Choosing moments to bound the energy of a seven-site cluster with 13 bonds in the Hubbard model

The seven sites have one orbital each, and the 13 bonds are 1–2–3–4–5, 6–7, 1–3, 1–4, 1–5, 1–6, 1–7, 2–5, 2–7 and 3–6. The Hamiltonian is H = −t Σ hᵢⱼ + U Σ nᵢ↑nᵢ↓, where hᵢⱼ = Σσ (c†ᵢσ cⱼσ + h.c.) hops along a bond. Here t = 1 and U = 2, so energies are in units of t.

E₀ is the lowest energy of this finite lattice model with seven electrons. Which of nine families of constraints raise a lower bound on it most cheaply?

Bounds are rounded outwards (lower ones down, upper ones up). Unless stated otherwise, gaps and percentages come from the printed numbers.

The one-electron levels are −3.917, −1, −0.414, 0.320, 1, 1.598 and 2.414, so seven free electrons leave an open shell, with one in the orbital at 0.320, at a total of −10.34. With the interaction, the best determinant found gives E₀ ≤ −6.9166, and a Lanczos vector of spin 1/2 over 1225 determinants gives E₀ ≤ −7.2569. Their difference, 0.3403, serves as the correlation energy.

A ground state chosen with total Sᶻ = ½ makes the matrix ⟨A†B⟩ positive semidefinite for A, B in any list of operators, and has ⟨A†(Σnᵢ − 7)⟩ = ⟨A†(Sᶻ − ½)⟩ = 0, so the least ⟨H⟩ under these conditions is a lower bound. The first list has 1, cᵢσ, nᵢ, nᵢ↑nᵢ↓, cᵢ↑cᵢ↓, the spins Sᵢ and their adjoints. Averaging over the four permutations of the sites that preserve H leaves 101 unknown moments, and the bound is −9.9661. No state has the optimal moments found. They make site 1 empty, single and double with probabilities p₀ = 0.000, p₁ = 1.000 and p₂ = 0.000, for which Cauchy–Schwarz limits √(⟨h₁₂⟩² + ⟨h₁₃⟩² + ⟨h₁₄⟩² + ⟨h₁₅⟩² + ⟨h₁₆⟩² + ⟨h₁₇⟩²) to √(8p₁)(√p₀ + √p₂) = 0.00, yet they have √(0.302² + 0.302² + 0.872² + 0.872² + 0.872² + 0.872²) = 1.80.

At site 4 the equations of motion are
  [c₄↑, H] = −c₁↑ − c₃↑ − c₅↑ + 2n₄↓c₄↑,
  [n₄↓c₄↑, H] = 2n₄↓c₄↑ − (n₄↓c₁↑ − S⁻₄c₁↓ + c†₁↓c₄↑c₄↓) − (n₄↓c₃↑ − S⁻₄c₃↓ + c†₃↓c₄↑c₄↓) − (n₄↓c₅↑ − S⁻₄c₅↓ + c†₅↓c₄↑c₄↓).
They suggest some of these nine candidates, each taken together with adjoints, spin-rotated images and i ↔ j:
- Hubbard operators: nᵢ↓cᵢ↑ on the 7 sites
- bond hops: c†ᵢσ cⱼσ′ on the 13 bonds
- spin-dressed electrons: Sᶻᵢcⱼ↑ + S⁻ᵢcⱼ↓ on the 13 bonds
- charge-dressed electrons: nᵢcⱼ↑ on the 13 bonds
- spin twists: Sᵢ×Sⱼ on the 13 bonds
- assisted hops: Σσ (nᵢ,−σ − ½)c†ᵢσ cⱼσ on the 13 bonds
- distant spin dressings: Sᶻᵢcₖ↑ + S⁻ᵢcₖ↓ on the 8 pairs i, k two bonds apart
- distant charge dressings: nᵢcₖ↑ on the 8 pairs i, k two bonds apart
- three-site density matrices: ρ ⪰ 0 on the 25 connected triples

Each round tries every candidate left. The table gives the share of the remaining gap that it closes, and in brackets the moments that it adds. Of those that close at least 2% and a third of the round's largest share, the best per added moment is kept. A row ends when its family is kept. We stop after six rounds. Figures for sets whose bounds aren't printed use unrounded values.

candidate | round 1 | round 2 | round 3 | round 4 | round 5 | round 6
Hubbard operators | 83% (40)
bond hops | 71% (323) | 3% (307) | 18% (279) | 5% (204) | 7% (160) | 1% (156)
spin-dressed electrons | 0.1% (273) | 56% (303) | 74% (446)
charge-dressed electrons | 49% (242) | 19% (260) | 28% (410) | 16% (476)
spin twists | 0% (74) | 0% (74) | 0% (74) | 0% (50) | 0% (50) | 0% (50)
assisted hops | 36% (318) | 0% (289) | 2% (289) | 0.3% (243) | 0.1% (191) | 0.1% (187)
distant spin dressings | <0.1% (121) | 29% (144)
distant charge dressings | 26% (111) | 9% (131) | 24% (190) | 9% (298) | 35% (170)
three-site density matrices | 68% (1180) | 40% (1140) | 38% (1104) | 10% (874) | 13% (721) | 6% (721)

round | added | moments | largest block | seconds for the kept set | E₀ ≥ | gap/correlation energy
1 | Hubbard operators | 141 | 8 | 0.08 | −7.7049 | 132%
2 | distant spin dressings | 285 | 10 | 0.2 | −7.5770 | 94%
3 | spin-dressed electrons | 731 | 18 | 0.9 | −7.3391 | 24%
4 | charge-dressed electrons | 1207 | 25 | 4.4 | −7.3259 | 20%
5 | distant charge dressings | 1377 | 27 | 7.0 | −7.3020 | 13%
6 | three-site density matrices | 2098 | 27 | 16 | −7.2993 | 12%

The spin-dressed electrons work together with the Hubbard operators: they raise the bound by 0.002 in round 1, but by 0.252 in round 2. Once the Hubbard operators are in, the gain from bond hops falls from 1.918 to 0.015. Leaving one family out of the final set multiplies its gap by 4.1 (Hubbard operators), 2.3 (distant spin dressings), 2.7 (spin-dressed electrons), 1.52 (charge-dressed electrons), 1.42 (distant charge dressings) and 1.06 (three-site density matrices).

Here are some uncertified moments of the optima found, beside the symmetry-averaged trial state's. Spin correlations are left out where the energy needn't fix them yet.

moment | round 1 | round 2 | round 6 | trial state
⟨n₁⟩ | 0.759 | 0.782 | 0.730 | 0.729
⟨n₂⟩ | 1.046 | 1.053 | 1.093 | 1.098
⟨n₄⟩ | 1.038 | 1.028 | 1.021 | 1.019
⟨n₁↑n₁↓⟩ | 0.083 | 0.079 | 0.101 | 0.105
⟨n₂↑n₂↓⟩ | 0.139 | 0.154 | 0.212 | 0.222
⟨n₄↑n₄↓⟩ | 0.154 | 0.165 | 0.191 | 0.198
⟨h₁₂⟩ | 0.562 | 0.499 | 0.505 | 0.492
⟨h₁₄⟩ | 0.778 | 0.781 | 0.822 | 0.829
⟨h₂₃⟩ | 0.376 | 0.298 | 0.324 | 0.320
⟨h₂₅⟩ | 0.810 | 0.867 | 0.854 | 0.865
⟨h₄₅⟩ | 0.904 | 0.889 | 0.920 | 0.931
⟨S₁·S₂⟩ | – | – | −0.009 | −0.007
⟨S₁·S₄⟩ | – | – | −0.082 | −0.079
⟨S₂·S₃⟩ | – | – | 0.055 | 0.059
⟨S₂·S₅⟩ | – | – | −0.100 | −0.095

The mean occupations per one-electron orbital, each rounded on its own, are:

level | round 1 | round 2 | round 6 | trial state
−3.917 | 1.992 | 1.989 | 1.980 | 1.980
−1.000 | 1.932 | 1.926 | 1.928 | 1.936
−0.414 | 1.741 | 1.833 | 1.910 | 1.935
0.320 | 0.945 | 0.889 | 0.991 | 0.997
1.000 | 0.260 | 0.179 | 0.097 | 0.071
1.598 | 0.103 | 0.125 | 0.048 | 0.042
2.414 | 0.027 | 0.060 | 0.045 | 0.039

With the multipliers checked in interval arithmetic, the families kept give −7.2993 ≤ E₀ ≤ −7.2569. For other values of U, here is the bracket with the first list and Hubbard operators, and the share of it that one more family closes.

U | −8 | −2 | 1 | 4 | 8 | 16
E₀ ≤ | −29.097 | −14.197 | −8.700 | −4.999 | −2.875 | −1.566
E₀ ≥ | −30.734 | −14.625 | −8.834 | −6.165 | −4.384 | −2.671
bond hops | 1% | 4% | 4% | 7% | 8% | 7%
spin-dressed electrons | 8% | 17% | 52% | 59% | 67% | 76%
charge-dressed electrons | 25% | 28% | 27% | 13% | 12% | 10%
spin twists | 0% | 0% | 0% | 0% | 0% | 0%
assisted hops | 1% | 0% | 0% | 0% | 5% | 14%
distant spin dressings | 9% | 22% | 36% | 19% | 16% | 10%
distant charge dressings | 17% | 28% | 20% | 3% | 1% | 0.3%
three-site density matrices | 39% | 36% | 37% | 38% | 41% | 48%